Weighted clusters for the spin-1 Heisenberg model on a bond-depleted simple cubic lattice, J = (0.3, 1, 0.5, 0.8)

Spins 1 sit on an infinite simple cubic lattice with 1/6 of its bonds removed. Its 3D cell has four sites (A1 to A4), and A3(−1,0,0) is A3 shifted by (−1,0,0) cells. Each cell's ten bonds form four symmetry classes:
class 1, J₁ = 0.3: A1–A4, A2–A3(−1,0,0) (making dimers)
class 2, J₂ = 1: A1–A4(−1,0,1), A2–A3(0,0,1) (making dimers)
class 3, J₃ = 0.5: A1–A4(−1,0,0), A2–A3 (making dimers)
class 4, J₄ = 0.8: A1–A2, A1–A2(0,1,0), A3–A4, A3–A4(0,−1,0) (making chains)
H = Σ J Sᵢ·Sⱼ counts each bond once, with ħ = 1. Bound the ground-state energy per site, e.

Bounds are rounded outwards (lower ones down, upper ones up). Gaps and percentages come from the printed numbers.

Let c₁, c₂, c₃, c₄ be the means of ⟨S·S⟩ over each class. Then e = 0.15 c₁ + 0.5 c₂ + 0.25 c₃ + 0.8 c₄. Adding angular momenta shows c₂ + 2c₄ ≥ −4 on a three-arm star (A1, A2, A2(0,1,0), A4(−1,0,1)), c₂ + c₃ + c₄ ≥ −4 on a three-arm star (A1, A2, A4(−1,0,0), A4(−1,0,1)), c₁ + c₂ + 2c₄ ≥ −5 on a four-arm star (A1, A2, A4, A2(0,1,0), A4(−1,0,1)) and c₂ + c₃ + 2c₄ ≥ −5 on a four-arm star (A1, A2, A2(0,1,0), A4(−1,0,0), A4(−1,0,1)). Multiplying by 0.1, 0.2, 0.15 and 0.05 and summing gives e ≥ −2.2000.

Any state bounds e from above. These repeat a unit along the given cell vectors, perhaps with commuting or disjoint gates on top, so that interval arithmetic can evaluate them on the infinite lattice.
optimized unit | repeated by | e ≤
four unentangled spins | (1,0,0) (0,1,0) (0,0,1) | −1.7 + 10⁻⁶
four spins with 10 commuting gates exp(−iθSᶻSᶻ), one a bond, in local axes | (1,0,0) (0,1,0) (0,0,1) | −1.9053
one 8-site cluster | (1,1,0) (1,0,1) (1,0,−1) | −1.8416
two 8-site clusters joined by four 3-site and two 2-site gates | (1,1,0) (1,−1,0) (0,0,2) | −1.9029

For Anderson's cluster bound, spread one cell's total couplings, 0.6 for c₁, 2 for c₂, 1 for c₃ and 3.2 for c₄, over the matching terms in a cluster, to make an operator W. Averaged over its symmetry copies, ⟨W⟩ = 4e in the ground state, so e ≥ λ/4 for its lowest eigenvalue λ. The weights can be tuned, and other terms added with weights that cancel over equivalent places, since neither changes that average. These are four of 28 clusters tried with tuned weights, each the best trade-off of bound and simplicity in its size range, except III, picked as a weaker contrast:
I, A1 with its five neighbours and one further site: A1, A4(−1,0,0), A4(−1,0,1), A4, A1(0,0,−1), A2, A2(0,1,0)
II, A1 with its five neighbours and two further sites: A1, A4(−1,0,0), A4(−1,0,1), A4, A2, A2(0,1,0), A3(−1,0,0), A3(−1,1,0)
III, a class-1 bond with six of its eight neighbours: A1, A4, A1(1,0,−1), A4(−1,0,1), A2, A3, A2(0,1,0), A3(0,1,0)
IV, a class-3 bond with its eight neighbours: A1, A4(−1,0,0), A1(0,0,−1), A4(−1,0,1), A4, A1(−1,0,0), A2, A2(0,1,0), A3(−1,0,0), A3(−1,1,0)

The table has certified lower bounds on e, with the number of free weights in brackets. The gap is from a row's best bound to the best trial state's energy, relative to that energy's magnitude, 1.9053.
cluster | sites | bonds by class | equal weights | tuned weights | added pair terms | added four-site terms | gap | seconds
I | 7 | 1+2+1+2 | −2.1665 | −2.0833 (1) | −2.0815 (6) | none free | 9.2% | 0.4
II | 8 | 3+1+1+4 | −2.1979 | −2.0801 (2) | −2.0734 (10) | −2.0734 (18) | 8.8% | 1
III | 8 | 1+2+2+4 | −2.2087 | none free | none free | none free | 16% | 0.1
IV | 10 | 4+2+1+4 | −2.1035 | −2.0740 (1) | −2.0724 (4) | not run | 8.8% | 10
On IV, tuned weights close 15% of the gap from −2.1035 and added pair terms 0.81%. The 7 sites of I beat the 8 of III by 0.1272.

Number the sites of II from 1 to 8. Each row's terms share its weight evenly.
for | terms | equal weight | mean in a ground state of that W | tuned weight
c₁ | 1–4 | 0.2 | −0.713 | 0.74
c₁ | 5–7, 6–8 | 0.4 | −1.300 | −0.14
c₂ | 1–3 | 2 | −1.573 | 2
c₃ | 1–2 | 1 | −0.993 | 1
c₄ | 1–5, 1–6 | 1.6 | −1.079 | 3.04
c₄ | 2–7, 2–8 | 1.6 | −1.415 | 0.16
Equal weights let c₄ be −1.415 on 2–7 but −1.079 on the equivalent 1–5. Tuning gives these two terms the weights 0.080 and 1.5, and both means become −1.232 in a mixture of the tuned W's lowest states. For total Sᶻ = 1, 2, 3, 4, 5, W's lowest levels are −8.3204, −8.3204, −8.3204, −8.3152, −8.2967, and no other sector goes below the least of them. With these rounded weights, interval Cholesky factorization proves W ≥ −8.3205, so e ≥ −2.0802. The table's −2.0801 comes from a separate certificate, with the weights tuned to seven decimals.

That optimum still tells apart operators that the lattice makes equivalent. Added terms equalize the set below, the best of up to four tried, using two of the eight further free weights.
added terms | mean beforehand | weight
S·S on 1–7, 1–8 | 0.887 | −1.075
S·S on 2–5, 2–6 | 0.976 | 0.599
S·S on 4–5, 4–6 | 0.984 | 0.476
The six earlier weights are now 0.861, −0.261, 2, 1, 3.203, −0.003. With this rounding, W ≥ −8.2939, so e ≥ −2.0735, a gain of 0.0067. The table's −2.0734 comes from a separate certificate, with all ten free weights tuned to seven decimals.

The best lower bound is the table's entry for IV with added pair terms, whose certificate isn't printed. So −2.0724 ≤ e ≤ −1.9053, which is 0.2053 to 0.3724 below the unentangled state's −1.7. Quantum Monte Carlo on 1536 sites at temperature 1/20 gives an uncertified −1.9338 ± 0.0004, 83% of the way from the lower bound to the upper.
uncertified mean | optimum of cluster IV | best trial state | difference × coefficient in e
c₁ | −1.0371 | −0.9623 | 0.0112
c₂ | −1.3191 | −1.2072 | 0.0560
c₃ | −1.0722 | −1.0232 | 0.0123
c₄ | −1.2364 | −1.1270 | 0.0875
The last column adds up to 0.1670, which differs from cluster IV's gap of 0.1671 owing to rounding.

Retuning cluster II, without added terms, at other values of J₄ gives these bounds, beside its uncertified means:
J₄ | e ≥ | c₁ | c₂ | c₃ | c₄
0.2 | −1.4182 | −0.99 | −1.59 | −1.18 | −0.90
0.4 | −1.6161 | −1.00 | −1.50 | −1.15 | −1.07
0.6 | −1.8399 | −1.00 | −1.43 | −1.10 | −1.17
1 | −2.3313 | −0.98 | −1.30 | −1.01 | −1.28
1.2 | −2.5908 | −0.97 | −1.25 | −0.97 | −1.31
1.6 | −3.1269 | −0.93 | −1.16 | −0.90 | −1.36
Used as a trial state at another J₄, the original ground state has energy e + (c₄)(J₄ − 0.8), which can't be below that row's bound. Since e ≤ −1.9053, J₄ = 1.6 gives c₄ ≥ (−3.1269 + 1.9053)/0.8 ≥ −1.527 and J₄ = 0.2 gives c₄ ≤ (−1.4182 + 1.9053)/(−0.6) ≤ −0.811.